Contact forces on a line: energy bounds for ABCD with masses 1 : 1 : 2 : 4

Particles on a continuous line, at zero total momentum, have H = Σpᵢ²/2mᵢ − Σgᵢⱼ δ(xᵢ − xⱼ), with ħ = 1, masses m_A = 1, m_B = 1, m_C = 2 and m_D = 4, and couplings g_AB = 2, g_AC = 4, g_AD = 1, g_BC = 3, g_BD = 1 and g_CD = 4. Bound the bottom E of the spectrum of ABCD, and test its stability.

Bounds given as decimals are rounded outwards (lower ones down, upper ones up), and decimal values of ε down. Percentages come from the printed numbers.

Pairs. If the kinetic energy is shared out as Σaᵢⱼpᵢⱼ², with pᵢⱼ conjugate to xᵢ − xⱼ, each attractive pair contributes at least −g²/4a. With μ the reduced mass, the naive a = 1/(6μ) drops the pairs' overall motion, and Hall and Post's a = (mᵢ + mⱼ)/(2μΣm) does not. Their optimized version also mixes spectators' momenta into each pᵢⱼ (particles are numbered alphabetically). Percentages are gaps to the best upper bound, relative to its size.
The attractive pairs AB, AC, AD, BC, BD and CD get a = (1/3, 1/4, 5/24, 1/4, 5/24, 1/8) and E ≥ −3 − 16 − 6/5 − 9 − 6/5 − 32 = −312/5 (120%), or a = (1/4, 9/32, 25/64, 9/32, 25/64, 9/32) and E ≥ −4 − 128/9 − 16/25 − 8 − 16/25 − 128/9 ≥ −41.73 (47%). With p₁₂ = (p₁ − p₂)/2 + (4/63)p₃ + (1/18)p₄, p₁₃ = (p₁ − p₃)/2 − (17/76)p₂ − (23/76)p₄, p₁₄ = (p₁ − p₄)/2 − (17/78)p₂ − (11/39)p₃, p₂₃ = (p₂ − p₃)/2 − (25/92)p₁ − (15/46)p₄, p₂₄ = (p₂ − p₄)/2 − (6/23)p₁ − (15/46)p₃ and p₃₄ = (p₃ − p₄)/2 + (1/32)p₁, the shares can be a = (0.3323, 0.5135, 0.1260, 0.4321, 0.1313, 0.3319), rounded down, and E ≥ −31.95 (12%).

Orderings. Cut space into the orderings of the particles, and split each contact's g into shares y and y′ for the two orderings that meet there. In one ordering, give the particles numbers u that step up by y from left to right. Completing the squares |∂ᵢΨ + 2mᵢuᵢΨ|², with Σmu shifted to 0, absorbs those shares and leaves the energy ε = −2[Σmu² − (Σmu)²/Σm], so E ≥ min ε. One choice is y = g/2. Another is Barta's, 2mᵢuᵢ = −∂ᵢ ln ψ for ψ = exp(−Σκᵢⱼ|xᵢ − xⱼ|) with κ = μg, and then ε is ψ's local energy. Mirror images are counted together.
Here κ = 1 (AB), 8/3 (AC), 4/5 (AD), 2 (BC), 4/5 (BD) and 16/3 (CD).
ordering | ε for y = g/2 | 2mu from ψ | its ε
ABCD | −45 | −67/15, −9/5, −2/3, 104/15 | −17.72
ABDC | −20 | −67/15, −9/5, −56/15, 10 | −38.34
ACBD | −487/16 | −67/15, −14/3, 11/5, 104/15 | −23.85
ACDB | −551/16 | −67/15, −14/3, 16/3, 19/5 | −26.20
ADBC | −13 | −67/15, −16/3, −1/5, 10 | −38.56
ADCB | −115/4 | −67/15, −16/3, 6, 19/5 | −29.76
BACD | −223/4 | −19/5, −37/15, −2/3, 104/15 | −16.39
BADC | −20 | −19/5, −37/15, −56/15, 10 | −37.01
BCAD | −559/16 | −19/5, −6, 43/15, 104/15 | −26.34
BDAC | −79/4 | −19/5, −16/3, −13/15, 10 | −36.16
CABD | −135/4 | −10, 13/15, 11/5, 104/15 | −33.81
CBAD | −25 | −10, 1/5, 43/15, 104/15 | −35.14
Halving is limited by BACD, where u = (0, 1, 3, 5) and E ≥ −2[119 − 27²/8] = −223/4 (96%). Barta's choice is limited by ADBC, and gives E ≥ −38.56 (36%).

Best shares. Maximizing min ε, with y + y′ ≥ g at each contact, is a convex problem, whose solution is rounded here. The last column compares its multipliers with the orderings' probabilities in the best one-term trial state, each rounded so that they add up to 1.
ordering | y | ε | probability
ABCD | 1.341, 0.847, 1.601 | −28.68 | 0.082 / 0.098
ABDC | 1.242, 0.562, 2.399 | −28.69 | 0.093 / 0.082
ACBD | 1.531, 2.153, −0.066 | −28.69 | 0.065 / 0.071
ACDB | 1.339, 1.895, 1.066 | −28.68 | 0.139 / 0.139
ADBC | 1.308, 0.438, 2.311 | −28.68 | 0.066 / 0.057
ADCB | 1.314, 2.105, 0.689 | −28.70 | 0.137 / 0.132
BACD | 0.659, 1.313, 1.569 | −28.69 | 0.091 / 0.112
BADC | 0.758, 0.84, 2.431 | −28.69 | 0.103 / 0.094
BCAD | 0.83, 2.687, −0.314 | −28.67 | 0.072 / 0.078
BDAC | 1.087, 0.16, 2.661 | −28.69 | 0.078 / 0.069
CABD | 2.469, 0.764, −0.087 | −28.69 | 0.038 / 0.035
CBAD | 2.17, 1.236, −0.308 | −28.69 | 0.036 / 0.033
So E ≥ −28.70, and with six decimals in y, E ≥ −28.69 (0.95%, 0.09 s).

Upper bounds. The state exp(−Σ c × gap between neighbours) is continuous if each rate c depends only on the two groups that the gap separates, and an ordering then has weight Π1/c, as does its mirror image.
Barta's ψ has c = 67/15 (A|BCD), 19/5 (B|ACD), 10 (C|ABD), 104/15 (D|ABC), 94/15 (AB|CD), 137/15 (AC|BD) and 49/5 (AD|BC), and the weighted mean of its unrounded ε gives E ≤ −27.92. Rates (4.6, 4, 9.3, 7.8, 6.7, 9.2, 9.7) give −28.24, and a sum of six such terms gives −28.42 (4.2 s).

Result. The same method bounds the fragments, whose energies are the break-up thresholds. For the whole cluster, −28.69 ≤ E ≤ −28.42. The thresholds obey E(ACD) ≥ −19.14, E(BCD) ≥ −16.20, E(ABC) ≥ −11.70 and E(CD) + E(AB) ≥ −11.67, and the rest are no lower than the last, so ABCD is stable by at least 9.2.